Certified correlations of the spin-½ XYZ J₁–J₂ chain with a field along z

Each site n ∈ ℤ has a spin Sₙ of length ½ (ħ = 1), and

H = Σₙ [−SˣₙSˣₙ₊₁ − 0.5 SʸₙSʸₙ₊₁ − 0.4 SᶻₙSᶻₙ₊₁ + SˣₙSˣₙ₊₂ + 0.5 SʸₙSʸₙ₊₂ + 0.4 SᶻₙSᶻₙ₊₂ − 0.75 Sᶻₙ].

Bound the mean of O = SˣₙSˣₙ₊₂, averaged over n, in every ground state, and then other correlations.

Bounds are rounded outwards (lower ones down, upper ones up). Widths come from the printed bounds.

The spectrum of O runs from −0.25 to 0.25. A matrix-product state of bond dimension χ = 48 has energy at most U = −0.3985 per site. A ground state of H is a trial state for H + tΣₙO, so if that operator's energy is at least L(t), then t⟨O⟩ ≥ L(t) − U.

For t = −0.5, that operator is the sum of the translates of

K = −0.5 Sˣ₁Sˣ₂ − 0.5 Sˣ₂Sˣ₃ − 0.25 Sʸ₁Sʸ₂ − 0.25 Sʸ₂Sʸ₃ − 0.2 Sᶻ₁Sᶻ₂ − 0.2 Sᶻ₂Sᶻ₃ + 0.5 Sˣ₁Sˣ₃ + 0.5 Sʸ₁Sʸ₃ + 0.4 Sᶻ₁Sᶻ₃ − 0.35 Sᶻ₁ − 0.05 Sᶻ₂ − 0.35 Sᶻ₃.

The sectors of K begin at −0.391 for even parity under Π(−1)^(s − m) and −0.375 for odd. So ⟨O⟩ ≤ (−0.391 + 0.3985)/(−0.5) ≤ −0.015.

Averaged over translations, any state's density matrix on S₁…S₇ has equal marginals on its first and last six spins. Minimizing the energy over all such matrices, at round values of t picked with hindsight from the optimization below, gives:

t | L(t) | ⟨O⟩
−0.5 | −0.389 | ≤ −0.019
−0.2 | −0.3888 | ≤ −0.048
−0.1 | −0.3967 | ≤ −0.018
0.2 | −0.4434 | ≥ −0.225
0.5 | −0.496 | ≥ −0.195
1 | −0.594 | ≥ −0.196

With t optimized for each side, and shown rounded, the interval closes as follows. Each row rests on separate certificates, which are not printed. At infinite t, H drops out, which leaves a bound on O alone, such as an end of its spectrum. Widths are fractions of the operator's spectral range.

cluster | L(0) | best t (lower, upper) | ⟨O⟩ | width | time
S₁S₂S₃ | −0.47501 | ∞, −0.346 | −0.25 to −0.028 | 44% | 0.05 s
S₁…S₄ | −0.47501 | ∞, −0.346 | −0.25 to −0.028 | 44% | 0.07 s
S₁…S₅ | −0.428 | 1.8, −0.215 | −0.225 to −0.044 | 36% | 0.1 s
S₁…S₆ | −0.428 | 1.8, −0.213 | −0.225 to −0.044 | 36% | 0.1 s
S₁…S₇ | −0.412 | 0.70, −0.1457 | −0.194 to −0.056 | 28% | 2 s

Without any U, S₁…S₇ allows −0.25 to 0.25; with U = −0.3906 (χ = 1), −0.203 to −0.011; with U = −0.3934 (χ = 2), −0.200 to −0.023; with U = −0.3966 (χ = 4), −0.196 to −0.043.

The same method bounds other means. The last two columns, from the density matrix that gives L(0) and from the trial state, are uncertified.

operator | spectral range | proved on S₁…S₇ | width | at L(0) | trial state
SˣₙSˣₙ₊₁ | 0.5 | −0.014 to 0.045 | 12% | 0.003 | 0.014
SʸₙSʸₙ₊₁ | 0.5 | −0.042 to 0.025 | 13% | −0.004 | −0.007
SᶻₙSᶻₙ₊₁ | 0.5 | 0.028 to 0.197 | 34% | 0.075 | 0.112
SˣₙSˣₙ₊₂ | 0.5 | −0.194 to −0.056 | 28% | −0.152 | −0.117
SʸₙSʸₙ₊₂ | 0.5 | −0.137 to 0.018 | 31% | −0.093 | −0.042
SᶻₙSᶻₙ₊₂ | 0.5 | −0.062 to 0.186 | 50% | −0.0001 | 0.076
Sᶻₙ | 1 | 0.168 to 0.429 | 26% | 0.243 | 0.314
SˣₙSˣₙ₊₃ | 0.5 | −0.094 to 0.023 | 23% | 0.0001 | −0.029
SᶻₙSᶻₙ₊₃ | 0.5 | −0.009 to 0.195 | 41% | 0.043 | 0.096

The signs of ⟨SˣₙSˣₙ₊₁⟩, ⟨SʸₙSʸₙ₊₁⟩, ⟨SʸₙSʸₙ₊₂⟩, ⟨SᶻₙSᶻₙ₊₂⟩, ⟨SˣₙSˣₙ₊₃⟩ and ⟨SᶻₙSᶻₙ₊₃⟩ stay open.